Six strictly correlated electrons in a row of two Gaussian dots

On a continuous line, the density ρ is a sum of normalized peaks, with weights 3 for exp(−x²) and 3 for exp(−0.25(x − 4)²). Pairs at distance d repel with w = 1/d − 1/√(d² + 16). V is the least mean repulsion of any plan, a joint distribution of the six positions with density ρ.

Bounds on the repulsion are rounded outwards (lower ones down, upper ones up). Gaps come from the printed numbers.

Let N(x) be the mean number to the left of x. For falling, convex w, Seidl's plan is optimal (Colombo, De Pascale and Di Marino): draw t uniformly from (0, 1), and put the electrons where N(x) = t, t + 1, t + 2, t + 3, t + 4 and t + 5. It keeps the count in every interval as steady as whole numbers allow. Here the electrons' territories meet at x = −0.31, 0.30, 1.33, 3.39 and 4.61.

To bound its energy, cut t into K equal slices. Since w is convex, a pair's mean repulsion in a slice is at least w at its mean distance (Jensen), and at most the chord of w there, drawn across all distances that the positions' ranges allow (w at the least, if they are unbounded). For K = 5, with the chords from unrounded positions:
t | ranges of the positions | mean positions | repulsion ≥ | ≤
0 to 0.2 | −∞ to −1.06, −0.31 to −0.18, 0.30 to 0.43, 1.33 to 1.91, 3.39 to 3.64, 4.61 to 4.88 | −1.372, −0.244, 0.361, 1.610, 3.518, 4.743 | 4.78 | 5.70
0.2 to 0.4 | −1.06 to −0.79, −0.18 to −0.06, 0.43 to 0.58, 1.91 to 2.43, 3.64 to 3.88, 4.88 to 5.19 | −0.913, −0.122, 0.500, 2.188, 3.762, 5.031 | 5.02 | 5.33
0.4 to 0.6 | −0.79 to −0.60, −0.06 to 0.05, 0.58 to 0.75, 2.43 to 2.81, 3.88 to 4.12, 5.19 to 5.57 | −0.69, 0.00, 0.66, 2.63, 4.00, 5.37 | 5.03 | 5.31
0.6 to 0.8 | −0.60 to −0.44, 0.05 to 0.17, 0.75 to 0.98, 2.81 to 3.12, 4.12 to 4.36, 5.57 to 6.12 | −0.517, 0.113, 0.859, 2.969, 4.238, 5.824 | 4.84 | 5.12
0.8 to 1 | −0.44 to −0.31, 0.17 to 0.30, 0.98 to 1.33, 3.12 to 3.39, 4.36 to 4.61, 6.12 to ∞ | −0.373, 0.234, 1.140, 3.257, 4.482, 6.743 | 4.35 | 4.88

Averaging over the slices, with the last upper bound standing for V in gap/V:
K | V ≥ | V ≤ | gap/V | time
1 | 4.60 | no bound | – | 0.01 s
2 | 4.73 | 7.93 | 66% | 0.02 s
5 | 4.804 | 5.268 | 9.6% | 0.03 s
20 | 4.826 | 4.862 | 0.75% | 0.1 s
100 | 4.82826 | 4.83081 | 0.053% | 0.5 s
500 | 4.828443 | 4.828690 | 0.0051% | 3 s

The dual certificate is the Kantorovich potential u, whose slope at x is the leftward force from the other electrons when one is at x. With u(−∞) = 0, uncertified and from unrounded positions:
x | ρ | N(x) | the others | u′ | u
−1 | 0.62 | 0.237 | −0.2, 0.5, 2.0, 3.7, 4.9 | 1.98 | 1.87
0 | 1.7 | 1.507 | −0.7, 0.7, 2.6, 4.0, 5.4 | 0.27 | 4.24
1 | 0.71 | 2.815 | −0.4, 0.2, 3.1, 4.4, 6.2 | −1.67 | 2.40
2 | 0.34 | 3.229 | −1.0, −0.2, 0.4, 3.7, 4.9 | −0.24 | 1.56
3 | 0.66 | 3.719 | −0.5, 0.1, 0.9, 4.3, 5.9 | 0.36 | 1.66
4 | 0.85 | 4.500 | −0.7, 0.0, 0.7, 2.6, 5.4 | −0.13 | 1.88
5 | 0.66 | 5.281 | −0.9, −0.1, 0.5, 2.1, 3.7 | −0.77 | 1.32
6 | 0.31 | 5.764 | −0.5, 0.2, 0.9, 3.1, 4.3 | −0.47 | 0.69
7 | 0.089 | 5.949 | −0.3, 0.3, 1.2, 3.3, 4.5 | −0.22 | 0.36

Moving the peaks, with their shapes fixed (K = 200):
centres | V ≥ | V ≤
0, 2 | 8.3134 | 8.3148
0, 3 | 6.03071 | 6.03170
0, 6 | 4.04637 | 4.04727
0, 8 | 3.8528 | 3.8540